A particle in a heptomino

A · · ·
B C D E
F · G ·

A to G are unit squares. Bound the lowest eigenvalue λ of the continuum −∇² in the lettered region, with ψ = 0 on its walls. Then bound the probabilities of some well-occupied squares.

Bounds, including those on probabilities, are rounded outwards (lower ones down, upper ones up). Gaps and the probabilities' ranges come from the printed bounds.

Enlarging the region lowers λ, so the enclosing 4×3 box gives λ ≥ π²(1/16 + 1/9) ≥ 1.713. Rounding it into a disc of the same area 7 also lowers it (Faber–Krahn), so λ ≥ 2.4048²π/7 ≥ 2.595. Along a wall-to-wall chord of length ℓ, the kinetic energy is at least π²/ℓ² per unit probability. Summed over the axis-parallel chords through a point, 1/ℓ² is 1/16 + 1/9 = 25/144 in B; 1/16 + 1/4 = 5/16 in D; 1/16 + 1 = 17/16 in C and E; 1/9 + 1 = 10/9 in A and F; 1/4 + 1 = 5/4 in G. So λ ≥ 25π²/144 ≥ 1.713.

The inscribed 4×1 rectangle BCDE gives λ ≤ 17π²/16 ≤ 10.49. A better trial state mixes the normalized ground states of three rectangles, each extended by zero: u₁ on BCDE (4×1, level 10.49), u₂ on ABF (1×3, level 10.97) and u₃ on DG (1×2, level 12.34). Where they overlap, (∫uᵢuⱼ, ∫∇uᵢ·∇uⱼ) is (0.171, 0.295) for u₁u₂; (0.347, 1.08) for u₁u₃. These are rounded to the safe side, and ψ = 2u₁ + u₂ + u₃ has ∫ψ² ≥ 8.072 and ∫|∇ψ|² ≤ 70.77, so λ ≤ 8.768.

Hersch's method gives each shared edge its own number p, and adds p∫ψ² over that edge to the energy on one side and −p∫ψ² on the other, which changes nothing in total. Each square then separates into intervals with these Robin coefficients at their ends (∞ at walls), and λ is at least the lowest square's level. The table gives each interval's two coefficients and its ground state, with rounded constants and coordinates measured within the square, and adds up the exact levels, each rounded down.

square | x ends: ground state | y ends: ground state | level ≥
A | (∞, ∞): sin(πx) | (−1.8, ∞): sinh(1.68(1−y)) | 9.86 − 2.82 = 7.04
B | (∞, 1.3): sin(2.12x) | (1.8, 1.8): cos(1.65y − 0.83) | 4.49 + 2.73 = 7.22
C | (−1.3, −0.9): cosh(1.66(1−x) − 0.61) | (∞, ∞): sin(πy) | −2.76 + 9.86 = 7.10
D | (0.9, 1.8): cos(1.45x − 0.56) | (1.8, ∞): sin(2.25(1−y)) | 2.09 + 5.04 = 7.13
E | (−1.8, ∞): sinh(1.68(1−x)) | (∞, ∞): sin(πy) | −2.82 + 9.86 = 7.04
F | (∞, ∞): sin(πx) | (∞, −1.8): sinh(1.68y) | 9.86 − 2.82 = 7.04
G | (∞, ∞): sin(πx) | (∞, −1.8): sinh(1.68y) | 9.86 − 2.82 = 7.04

Hence λ ≥ 7.04, set by A, E, F and G. Subdividing tightens this. Each row below uses the optimal p on its grid for the lower bound, and Rayleigh–Ritz with piecewise biquadratic functions for the upper one. Graded parts grow as 1:3:5:… from both ends.

parts per side | numbers p | functions | lower | upper | gap/upper | time
1 | 6 | 13 | 7.15 | 8.07 | 11% | 5 ms
2 equal | 40 | 81 | 7.25 | 7.93 | 8.6% | 10 ms
4 equal | 192 | 385 | 7.52 | 7.86 | 4.3% | 20 ms
8 equal | 832 | 1665 | 7.67 | 7.83 | 2.0% | 70 ms
8 graded | 832 | 1665 | 7.744 | 7.813 | 0.88% | 80 ms
16 graded | 3456 | 6913 | 7.790 | 7.811 | 0.27% | 0.3 s

The certificate's 7.04 closes 85% of the gap between Faber–Krahn's 2.595 and the upper bound 7.811.

Add a potential ±v where the ground state has probability P. As a trial state it gives λ(±v) ≤ λ ± vP, so with λ ≤ 7.811, Hersch's lower bounds on λ(+v) and λ(−v) confine P.

place | v | λ(+v) ≥ | λ(−v) ≥ | proved range of P | best trial state
B | 0.5 | 7.900 | 7.572 | 17.8% to 47.8% | 32.6%
D | 0.5 | 7.888 | 7.584 | 15.4% to 45.4% | 29.9%
C | 1 | 7.956 | 7.555 | 14.5% to 25.6% | 19.9%
G | 2 | 7.859 | 7.590 | 2.4% to 11.1% | 5.9%